The order of levels in a quartic-plus-octic potential in three dimensions

(a) A particle in three dimensions has H = −∇² + V with V = 2r⁸ + r⁴/2 (ħ²/2m = 1). Let E(n, ℓ) be the level with n radial nodes and angular momentum ℓ ≥ 0. Place E(1, 0) among the nodeless levels E(0, ℓ).
(b) As in (a), with V = 2r⁸ + 4r⁴.

Bounds are rounded outwards (lower ones down, upper ones up). Percentages come from the rounded numbers as printed.

(a) Sector ℓ = 0. Here ∇²ψ = ψ″ + 2ψ′/r, with weight r². Let ξ = P exp(−∫W dr) have one node. States that vanish at ξ's node form a subspace of codimension one, on which Barta's argument works on each side, so E(1, 0) ≥ inf U with U = Hξ/ξ = V + div W − W² + (2WP′ − ∇²P)/P and div W = W′ + 2W/r. W is chosen to cancel the pole, and primes mean d/dr. Take P = r² − 1/2 and W = 6r³/5 + 12r/5. Then
  2WP′ − ∇²P = 24r⁴/5 + 48r²/5 − 6 = (24r²/5 + 12)(r² − 1/2)
  V + div W − W² = 2r⁸ − 36r⁶/25 − 263r⁴/50 + 6r²/25 + 36/5
  U = 2r⁸ − 36r⁶/25 − 263r⁴/50 + 126r²/25 + 96/5
  U − 96/5 = 2r⁸ − 36r⁶/25 − 263r⁴/50 + 126r²/25 = r²(r² − 5/4)²(2r² + 64/25) + r²(r² − 1)² + 3r⁴/200 + r²/25 ≥ 0
so E(1, 0) ≥ 96/5 = 19.2.

Take φ = e^(−2r²) and the orthogonal χ = (r² − 3/8)φ. Matrix elements are taken as (g, Hh) = ∫(g′h′ + Vgh). Averaging over the normalized φ², ⟨rⁿ⁺²⟩/⟨rⁿ⟩ = (n + 3)/8, so ⟨r²⟩ = 3/8, ⟨r⁴⟩ = 15/64, ⟨r⁶⟩ = 105/512, ⟨r⁸⟩ = 945/4096, ⟨r¹⁰⟩ = 10395/32768 and ⟨r¹²⟩ = 135135/262144. Then
  (φ, Hφ) = ⟨2r⁸ + r⁴/2 + 16r²⟩ = 945/2048 + 15/128 + 6 = 13473/2048
  (φ, Hχ) = ⟨2r¹⁰ − 3r⁸/4 + r⁶/2 + 253r⁴/16 − 14r²⟩ = 10395/16384 − 2835/16384 + 105/1024 + 3795/1024 − 21/4 = −2007/2048
  (χ, Hχ) = ⟨2r¹² − 3r¹⁰/2 + 25r⁸/32 + 125r⁶/8 − 3575r⁴/128 + 49r²/4⟩ = 135135/131072 − 31185/65536 + 23625/131072 + 13125/4096 − 53625/8192 + 147/32 = 130251/65536
  ‖χ‖² = ⟨r⁴ − 3r²/4 + 9/64⟩ = 15/64 − 9/32 + 9/64 = 3/32
The Ritz values solve (E − 13473/2048)(E − 43417/2048) = 1342683/131072, so E(0, 0) ≤ 28445/2048 − √((3743/512)² + 1342683/131072) < 5.91 and E(1, 0) ≤ 28445/2048 + √((3743/512)² + 1342683/131072) < 21.87.

Sector ℓ = 2, where ψ = r²f(r) times a harmonic and the weight is r⁶. The state f = e^(−ar²/2) has ⟨rⁿ⁺²⟩/⟨rⁿ⟩ = (n + 7)/(2a), and kinetic energy 7a/2. So ⟨H⟩ = 7a/2 + 9009/(8a⁴) + 63/(8a²), which has a minimum near a = 4.24, and a = 4 gives E(0, 2) ≤ 14 + 9009/2048 + 63/128 = 38689/2048 < 18.90.

Sector ℓ = 4, where ψ = r⁴f(r) times a harmonic and the weight is r¹⁰. Here H ≥ inf U with U = V + div W − W² and div W = W′ + 10W/r. For W = 4r,
  div W = 44 and W² = 16r²
  U = 2r⁸ + r⁴/2 − 16r² + 44
  U − 59/2 = 2r⁸ + r⁴/2 − 16r² + 29/2 = (r² − 5/4)²(2r⁴ + 5r² + 209/24) + (7/6)(r² − 7/8)² ≥ 0
so E(0, 4) ≥ 59/2 = 29.5.

So E(0, 2) < E(1, 0) < E(0, 4), with 19.20 ≤ E(1, 0) ≤ 21.87, a width of 18% of its numerical height above E(0, 0). These bounds don't place E(0, 3). Numerically (uncertified), E(1, 0) ≈ 20.374, E(0, 0) ≈ 5.679, E(0, 2) ≈ 17.912, E(0, 3) ≈ 25.626 and E(0, 4) ≈ 34.281.

(b) Sector ℓ = 0. Here ∇²ψ = ψ″ + 2ψ′/r, with weight r². The harmonic potential V₀ = 16r² has levels eₙ = 4(4n + 3). Since
  V − V₀ + 10 = 2r⁸ + 4r⁴ − 16r² + 10 = (r² − 1)²(2r⁴ + 4r² + 10) ≥ 0
min–max gives E(1, 0) ≥ 28 − 10 = 18.

Take φ = e^(−5r²/2) and the orthogonal χ = (r² − 3/10)φ. Averaging over the normalized φ², ⟨rⁿ⁺²⟩/⟨rⁿ⟩ = (n + 3)/10, so ⟨r²⟩ = 3/10, ⟨r⁴⟩ = 3/20, ⟨r⁶⟩ = 21/200, ⟨r⁸⟩ = 189/2000, ⟨r¹⁰⟩ = 2079/20000 and ⟨r¹²⟩ = 27027/200000. Then
  (φ, Hφ) = ⟨2r⁸ + 4r⁴ + 25r²⟩ = 189/1000 + 3/5 + 15/2 = 8289/1000
  (φ, Hχ) = ⟨2r¹⁰ − 3r⁸/5 + 4r⁶ + 119r⁴/5 − 35r²/2⟩ = 2079/10000 − 567/10000 + 21/50 + 357/100 − 21/4 = −693/625
  (χ, Hχ) = ⟨2r¹² − 6r¹⁰/5 + 209r⁸/50 + 113r⁶/5 − 866r⁴/25 + 49r²/4⟩ = 27027/100000 − 6237/50000 + 39501/100000 + 2373/1000 − 1299/250 + 147/40 = 69627/50000
  ‖χ‖² = ⟨r⁴ − 3r²/5 + 9/100⟩ = 3/20 − 9/50 + 9/100 = 3/50
The Ritz values solve (E − 8289/1000)(E − 23209/1000) = 320166/15625, so E(0, 0) ≤ 15749/1000 − √((373/50)² + 320166/15625) < 7.03 and E(1, 0) ≤ 15749/1000 + √((373/50)² + 320166/15625) < 24.48.

Sector ℓ = 1, where ψ = rf(r) times a harmonic and the weight is r⁴. The state f = e^(−ar²/2) has ⟨rⁿ⁺²⟩/⟨rⁿ⟩ = (n + 5)/(2a), and kinetic energy 5a/2. So ⟨H⟩ = 5a/2 + 3465/(8a⁴) + 35/a², which has a minimum near a = 4.10, and a = 4 gives E(0, 1) ≤ 10 + 3465/2048 + 35/16 = 28425/2048 < 13.88.

Sector ℓ = 3, where ψ = r³f(r) times a harmonic and the weight is r⁸. Here H ≥ inf U with U = V + div W − W² and div W = W′ + 8W/r. For W = 4r,
  div W = 36 and W² = 16r²
  U = 2r⁸ + 4r⁴ − 16r² + 36
  U − 26 = 2r⁸ + 4r⁴ − 16r² + 10 = (r² − 1)²(2r⁴ + 4r² + 10) ≥ 0
so E(0, 3) ≥ 26.

So E(0, 1) < E(1, 0) < E(0, 3), with 18.00 ≤ E(1, 0) ≤ 24.48, a width of 40% of its numerical height above E(0, 0). These bounds don't place E(0, 2). Numerically (uncertified), E(1, 0) ≈ 23.287, E(0, 0) ≈ 6.964, E(0, 1) ≈ 13.403, E(0, 2) ≈ 20.974 and E(0, 3) ≈ 29.550.